The transverse-field Ising model on a 7-site fragment of the body-centred cubic lattice, at Γ = 4

With Pauli matrices on 7 sites, H = C − Γ Σ Xᵢ and C = Σ J ZᵢZⱼ over 10 bonds:
J = 1 on 1–3, 1–4, 1–5, 1–6, 2–5, 2–6, 3–7, 4–7, 5–7, 6–7
Bound the lowest energy E₀.

Bounds are rounded outwards (lower ones down, upper ones up), and the values g(b) are rounded down before they are summed. Errors come from the printed bounds.

C is least, −10, in 2 configurations, such as {3,4,5,6} down. So −10 − 7×4 = −38 ≤ E₀ ≤ −28, the energy with every X = 1. Give each site half of its bonds' energy, of size at most ½Σ|J|. Xᵢ anticommutes with that, so E₀ ≥ −3×√(4² + 1²) − 2×√(4² + 1.5²) − 2×√(4² + 2²) ≥ −29.858.

No off-diagonal element is positive, so E₀ ≥ min Hψ/ψ over configurations, for any ψ > 0 (Barta). Take ψ = r^(C/2) with r = 0.8853. If flipping site i raises C by 2bᵢ, then Hψ/ψ = Σ g(bᵢ) with g(b) = −b/2 − 4×0.8853ᵇ, which is at least −4.458 at b = 4, −4.276 at 3, −4.136 at 2, −4.042 at 1, −4 at 0, −4.019 at −1, −4.104 at −2, −4.265 at −3, −4.512 at −4. The worst configuration at each value of C:
C | configurations | down spins of the worst | Hψ/ψ
−10 | 2 | {3,4,5,6} | 2g(4) + 2g(3) + 3g(2) ≥ −29.876
−6 | 6 | {2…6} | 2g(4) + 2g(2) + 2g(1) + g(−2) ≥ −29.376
−4 | 8 | {3,4,5} | g(3) + 4g(2) + g(0) + g(−3) ≥ −29.085
−2 | 24 | {1,2} | g(4) + g(2) + 2g(1) + 2g(0) + g(−4) ≥ −29.19
0 | 48 | {3,5} | g(3) + g(2) + 3g(0) + g(−2) + g(−3) ≥ −28.781
2 | 24 | {1} | g(4) + 2g(0) + 2g(−1) + g(−2) + g(−4) ≥ −29.112
4 | 8 | {5} | g(3) + g(0) + 4g(−2) + g(−3) ≥ −28.957
6 | 6 | {2} | g(2) + 2g(−1) + 2g(−2) + 2g(−4) ≥ −29.406
10 | 2 | {} | 3g(−2) + 2g(−3) + 2g(−4) ≥ −29.866
So Barta's bound is E₀ ≥ −29.876.

The eigenvector certifies −28.67488 ≤ E₀ ≤ −28.67487. It has mean X ≈ 0.97, and weight ≈ 0.061 on the 2 minima of C. Optimized Barta and Rayleigh bounds, with sizes counted after symmetry, and errors from that upper end relative to the 0.67487 that it gains below −28:
  log ψ ∝ C (1 parameter): −29.869 (177%) and −28.661 (2.1%)
  a weight per bond (3 parameters): −29.825 (170%) and −28.661 (2.1%)
  + ZᵢZⱼ at distance 2 (8 parameters): −28.752 (11%) and −28.67468 (0.028%)
  + all ZᵢZⱼ (9 parameters): −28.716 (6.1%) and −28.67481 (<0.01%)
  + any function of each bᵢ (12 parameters): −28.690 (2.2%) and −28.67485 (<0.01%)
Minimizing ⟨H⟩ subject only to ⟨O†O⟩ ≥ 0 needs no enumeration. It gives −28.691 (2.4%; 31 moments) with O spanned by 1 and single Paulis, −28.691 (2.4%; 47 moments) with bond ZZ too and −28.67492 (<0.01%; 159 moments, 0.1 s) with all bond strings.

The two simple lower bounds at other fields, each retuned:
Γ | anticommutation ≥ | r | Barta ≥ | E₀ ≤
0.25 | −10.17 | 0.46 | −10.23 | −10.08
1 | −12.33 | 0.678 | −12.43 | −11.34
3 | −23.41 | 0.8525 | −23.43 | −21.95
10 | −70.77 | 0.9514 | −70.78 | −70.25